Moment hierarchy for the mixed-field Ising antiferromagnet on a six-coordinated tetragonal net, J = (0.8, 1), g = 2.5, h = 2

Spins 1/2 with Pauli matrices X, Y, Z sit on an infinite six-coordinated tetragonal net. Its 3D cell has four sites (A1 to A4), and A2(0,0,−1) is A2 shifted by (0,0,−1) cells. Each cell's twelve bonds form two symmetry classes:
class 1, J₁ = 0.8: A1–A2, A1–A2(0,0,−1), A1–A3, A1–A3(0,0,1), A2–A4, A2–A4(0,0,1), A3–A4, A3–A4(0,0,−1) (making one-dimensional strands)
class 2, J₂ = 1: A1–A2(0,1,0), A1–A3(1,0,0), A2–A4(1,0,0), A3–A4(0,1,0) (making squares)
H = Σ J ZᵢZⱼ − h Σ Xᵢ − g Σ Zᵢ counts each bond once, with g = 2.5 and h = 2. Bound the ground-state energy per site, e.

Bounds and proved ranges are rounded outwards (lower ends down, upper ends up). Gaps and percentages come from the printed numbers.

Let z₁, z₂ be the means of ⟨ZZ⟩ over each class, x that of ⟨X⟩ over the sites and m that of ⟨Z⟩ over the sites. Then e = 1.6 z₁ + z₂ − 2x − 2.5 m. Squares give a first bound. Products are symmetrized, so that anticommuting strings cancel, and a string outside H is bounded by ±1.
Call A1 site 0 and A2, A3, A2(0,0,−1), A3(0,0,1), A2(0,1,0), A3(1,0,0) sites 1 to 6, with T₁ = Z₀Z₁+Z₀Z₂+Z₀Z₃+Z₀Z₄, T₂ = Z₀Z₅+Z₀Z₆, T₃ = X₀ and T₄ = Z₀. For V = −1.66 − 0.2 T₁ − 0.25 T₂ + T₃ + 0.7 T₄,
  0 ≤ V² = 2.7556 + 0.664 T₁ + 0.83 T₂ − 3.32 T₃ − 2.324 T₄ + 0.04 T₁² + 0.1 T₁T₂ − 0.4 T₁T₃ − 0.28 T₁T₄ + 0.0625 T₂² − 0.5 T₂T₃ − 0.35 T₂T₄ + T₃² + 1.4 T₃T₄ + 0.49 T₄².
On average T₁ = 4z₁, T₂ = 2z₂, T₃ = x, T₄ = m, T₁² ≤ 16, T₁T₂ ≤ 8, T₁T₃ = 0, T₁T₄ = 4m, T₂² ≤ 4, T₂T₃ = 0, T₂T₄ = 2m, T₃² = 1, T₃T₄ = 0 and T₄² = 1, so 2.656 z₁ + 1.66 z₂ − 3.32 x − 4.144 m ≥ −5.9356.
Multiplying by 50/83 gives e ≥ −3.57567 + R, with the remainder R = −0.00362 m (rounded away from zero). Since m ≤ 1, R ≥ −0.00362. So e ≥ −3.5793.

Any state bounds e from above. These repeat a unit along the given cell vectors, perhaps with commuting or disjoint gates on top, so that interval arithmetic can evaluate them on the infinite lattice.
optimized unit | repeated by | e ≤
four unentangled spins | (1,0,0) (0,1,0) (0,0,1) | −3.0779
four spins with 12 commuting gates exp(−iθSᶻSᶻ), one a bond, in local axes | (1,0,0) (0,1,0) (0,0,1) | −3.0825
one 16-site cluster | (1,1,1) (1,−1,0) (0,0,2) | −3.0807
one 16-site cluster joined by four 4-site gates | (1,1,0) (1,−1,0) (0,0,2) | −3.0821

The matrix ⟨P†Q⟩ over any list of operators is positive semidefinite in every state. A ground state averaged over symmetries keeps its energy, so entries can be equated under translations and 16 point operations, and many vanish or coincide by spin symmetries and time reversal. Optimizing over the remaining entries, or moments, is a semidefinite program, whose dual certificate is verified in interval arithmetic. The list is centred on A1, with 1 included, and reach is the sum of an operator's sites' distances from the centre, in bonds. For example, with A1, A2, A2(0,1,0), A3 as sites 0 to 3, the matrix's real part includes
P \ Q | Z₀ | Z₁ | Z₂ | Z₃ | iY₀
Z₀ | 1 | z₁ | z₂ | z₁ | x
Z₁ | z₁ | 1 | ⟨Z₁Z₂⟩ | ⟨Z₁Z₃⟩ | 0
Z₂ | z₂ | ⟨Z₁Z₂⟩ | 1 | ⟨Z₂Z₃⟩ | 0
Z₃ | z₁ | ⟨Z₁Z₃⟩ | ⟨Z₂Z₃⟩ | 1 | 0
iY₀ | x | 0 | 0 | 0 | 1

rung | operators added (how many) | moments | e ≥ | relative gap to −3.0825 | uncertified z₁, z₂, x, m | seconds
1 | X, Y, Z to reach 1 (21); H's own bond strings to reach 1 (6) | 49 | −3.1645 | 2.7% | −0.70, −0.70, 0.53, 0.11 | <0.1
2 | X, Y, Z to reach 2 (75); H's own bond strings to reach 3 (36) | 355 | −3.1250 | 1.4% | −0.71, −0.72, 0.50, 0.11 | 0.2
3 | other Pauli strings on bonds to reach 1 (48) | 788 | −3.0943 | 0.38% | −0.72, −0.73, 0.48, 0.10 | 0.6
4 | X, Y, Z to reach 4 (387) | 2994 | −3.0889 | 0.21% | −0.73, −0.73, 0.48, 0.09 | 20

Starting from rung 3's −3.0943, each group of operators is either dropped or extended by one shell, and the extensions' gains were used to choose rung 4:
operators | e ≥ if dropped | next reach (how many) | moments | e ≥ if extended
X, Y, Z | −3.1200 | 3 (189) | 1625 | −3.0901
H's own bond strings | −3.0951 | 5 (114) | 1470 | −3.0935
other Pauli strings on bonds | −3.1250 | not run | – | –
Dropping other Pauli strings on bonds costs most, 0.0307 or 260% of that rung's gap. Of the extensions that were run, that of X, Y, Z gains most, 0.0042 or 36% of that rung's gap.

Rung 4 raises the −3.5793 worked out above to −3.0889, with a separate certificate that isn't printed. So −3.0889 ≤ e ≤ −3.0825, which is 0.0046 to 0.0110 below the unentangled state's −3.0779. Diagonalizing 16 sites with periods (1,1,0) (1,−1,−1) (0,0,2) gives an uncertified −3.0830. Minimizing and maximizing a mean under rung 3 and e ≤ −3.0825 bounds it too.
symmetry-averaged mean | rung 4, uncertified | best trial state | proved range
z₁ | −0.729 | −0.736 | −0.804 to −0.632
z₂ | −0.731 | −0.737 | −0.805 to −0.634
x | 0.478 | 0.470 | not run
m | 0.094 | 0.091 | 0.058 to 0.139
ZZ on A1–A4 (2 steps) | 0.745 | not run | 0.647 to 0.818
ZZ on A1–A1(0,0,1) (2 steps) | 0.741 | not run | 0.647 to 0.816
ZZ on A1–A2(−1,0,0) (3 steps) | −0.720 | not run | −0.807 to −0.607
ZZ on A1–A2(0,1,1) (3 steps) | −0.719 | not run | not run
ZZ on A1–A4(1,1,1) (4 steps) | 0.737 | not run | not run

At other values of h, rung 3 and a state with commuting gates, its repeating unit and angles chosen afresh for each row, give these bounds, beside the rung's uncertified means:
h | e ≥ | e ≤ | relative gap | z₁ | z₂ | x | m | ZZ on A1–A4
0.5 | −2.6313 | −2.6311 | 0.0076% | −0.98 | −0.98 | 0.12 | 0.01 | 0.98
1 | −2.7250 | −2.7236 | 0.051% | −0.92 | −0.92 | 0.25 | 0.03 | 0.93
1.5 | −2.8805 | −2.8750 | 0.19% | −0.84 | −0.84 | 0.37 | 0.06 | 0.85
2.5 | −3.3648 | −3.3442 | 0.62% | −0.59 | −0.59 | 0.60 | 0.13 | 0.62
3 | −3.6902 | −3.6592 | 0.85% | −0.44 | −0.45 | 0.70 | 0.17 | 0.49
4 | −4.4927 | −4.4527 | 0.90% | −0.14 | −0.16 | 0.89 | 0.23 | 0.21